Weighted Anderson clusters for a spin-(1, 1, 3/2) Heisenberg strip with three sites, two triangles and two squares per cell

Each cell n ∈ ℤ has spins aₙ, bₙ and cₙ of lengths 1, 1 and 3/2 (ħ = 1), and

H = Σₙ [aₙ·bₙ + aₙ·cₙ + cₙ·bₙ₊₁ + aₙ·aₙ₊₁ + bₙ·bₙ₊₁ + bₙ·aₙ₊₁].

Bound the ground-state energy per cell, e, by sharing each coupling among its copies in a finite cluster, equally and then optimally.

Gaps come from the printed, rounded bounds.

If the translates of K add up to H, then e is at least K's lowest level. All bounds are verified and rounded outwards. On the consecutive sites a₁, b₁, c₁, a₂, b₂ (written a₁…b₂), equal shares give

K = (1/2) (a₁·b₁ + a₂·b₂) + a₁·c₁ + c₁·b₂ + a₁·a₂ + b₁·b₂ + b₁·a₂.

The lowest sectors of K begin at −7.4783 for total spin ½ (12 multiplets), −6.860 for 3/2 (18), −4.688 for 5/2 (16) and −1.662 for 7/2 (10). So e ≥ −7.479.

On a₁…c₂, equal shares give

K = (1/2) (a₁·b₁ + a₂·b₂ + a₁·c₁ + a₂·c₂) + c₁·b₂ + a₁·a₂ + b₁·b₂ + b₁·a₂.

The lowest sectors of K begin at −6.942 for total spin 0 (18 multiplets), −7.171 for 1 (46), −7.011 for 2 (56) and −6.099 for 3 (48). So e ≥ −7.171.

The lowest multiplet has ⟨a₁·b₁⟩ = −0.69 and ⟨a₂·b₂⟩ = −0.34; ⟨a₁·c₁⟩ = −2.030 and ⟨a₂·c₂⟩ = −1.983. To first order, moving part of a positive coupling to a copy with a higher mean raises the level. Optimizing and rounding gives

K = 0.25 a₁·b₁ + 0.75 a₂·b₂ + 0.25 a₁·c₁ + 0.75 a₂·c₂ + c₁·b₂ + a₁·a₂ + b₁·b₂ + b₁·a₂.

The lowest sectors of K begin at −6.903 for total spin 0, −7.1321 for 1, −7.118 for 2 and −6.684 for 3. So e ≥ −7.133. This cluster's −7.129 in the table below uses the shares before rounding.

Matrix-product states of bond dimension χ give e ≤ −5.624 (χ = 2), −6.153 (χ = 4), −6.379 (χ = 8), −6.455 (χ = 16), −6.487 (χ = 32) and −6.492 (χ = 48). For 6 of the 9 clusters tried, picked by their results, the table has the lower bound with equal shares, that level's total spin, and the bound with optimized shares. A gap is the distance to −6.492 as a fraction of |e| ≈ 6.492.

cluster | spins | states | equal shares | total spin | gap | optimized | gap | time
a₁…b₂ | 5 | 324 | −7.479 | ½ | 15% | −7.479 | 15% | 0.01 s
a₁…c₂ | 6 | 1296 | −7.171 | 1 | 10% | −7.129 | 9.8% | 0.06 s
a₁…a₃ | 7 | 3888 | −7.281 | 2 | 12% | −6.907 | 6.4% | 0.1 s
b₁…b₃ | 7 | 3888 | −7.281 | 2 | 12% | −6.907 | 6.4% | 0.1 s
c₁…c₃ | 7 | 5184 | −7.037 | 3/2 | 8.4% | −7.025 | 8.2% | 0.07 s
a₁…b₃ | 8 | 11664 | −6.919 | 1 | 6.6% | −6.701 | 3.2% | 0.5 s

So −6.701 ≤ e ≤ −6.492. The lower bound comes from the row a₁…b₃, whose shares are listed below. On a₁…c₂ optimizing gains 0.042. With the rest kept equal, reweighting aₙ·bₙ alone recovers 75% of the unrounded gain; aₙ·cₙ alone, 2% (separate gains need not add up).

On a₁…b₃, the rounded shares below, listed from left to right, prove e ≥ −6.701. At the optimum, some state of the lowest level gives all copies of a term one mean. The means are uncertified.

term | copies' means at equal shares | new shares | common mean at the optimum | trial state
aₙ·bₙ | −0.98, −0.21, −0.98 | 0.17, 0.66, 0.17 | −0.643 | −0.887
aₙ·cₙ | −2.22, −1.94 | 0.31, 0.69 | −2.037 | −2.045
cₙ·bₙ₊₁ | −1.94, −2.22 | 0.69, 0.31 | −2.037 | −2.045
aₙ·aₙ₊₁ | −0.51, −1.27 | 0.48, 0.52 | −0.920 | −0.912
bₙ·bₙ₊₁ | −1.27, −0.51 | 0.52, 0.48 | −0.920 | −0.912
bₙ·aₙ₊₁ | −0.26, −0.26 | 0.5, 0.5 | −0.145 | 0.309

With coupling J on bₙ·aₙ₊₁, the cluster a₁…c₂ has these rounded best shares. The upper bounds use χ ≤ 16.

J | equal-share bound | shares of aₙ·bₙ | aₙ·cₙ | e ≥ | e ≤
0.25 | −7.621 | 0.1, 0.9 | 0.4, 0.6 | −7.564 | −6.932
0.5 | −7.387 | 0, 1 | 0.25, 0.75 | −7.325 | −6.747
1.5 | −7.593 | 0.4, 0.6 | 0.4, 0.6 | −7.511 | −6.588
2 | −8.186 | 0.54, 0.46 | 0.38, 0.62 | −8.154 | −7.078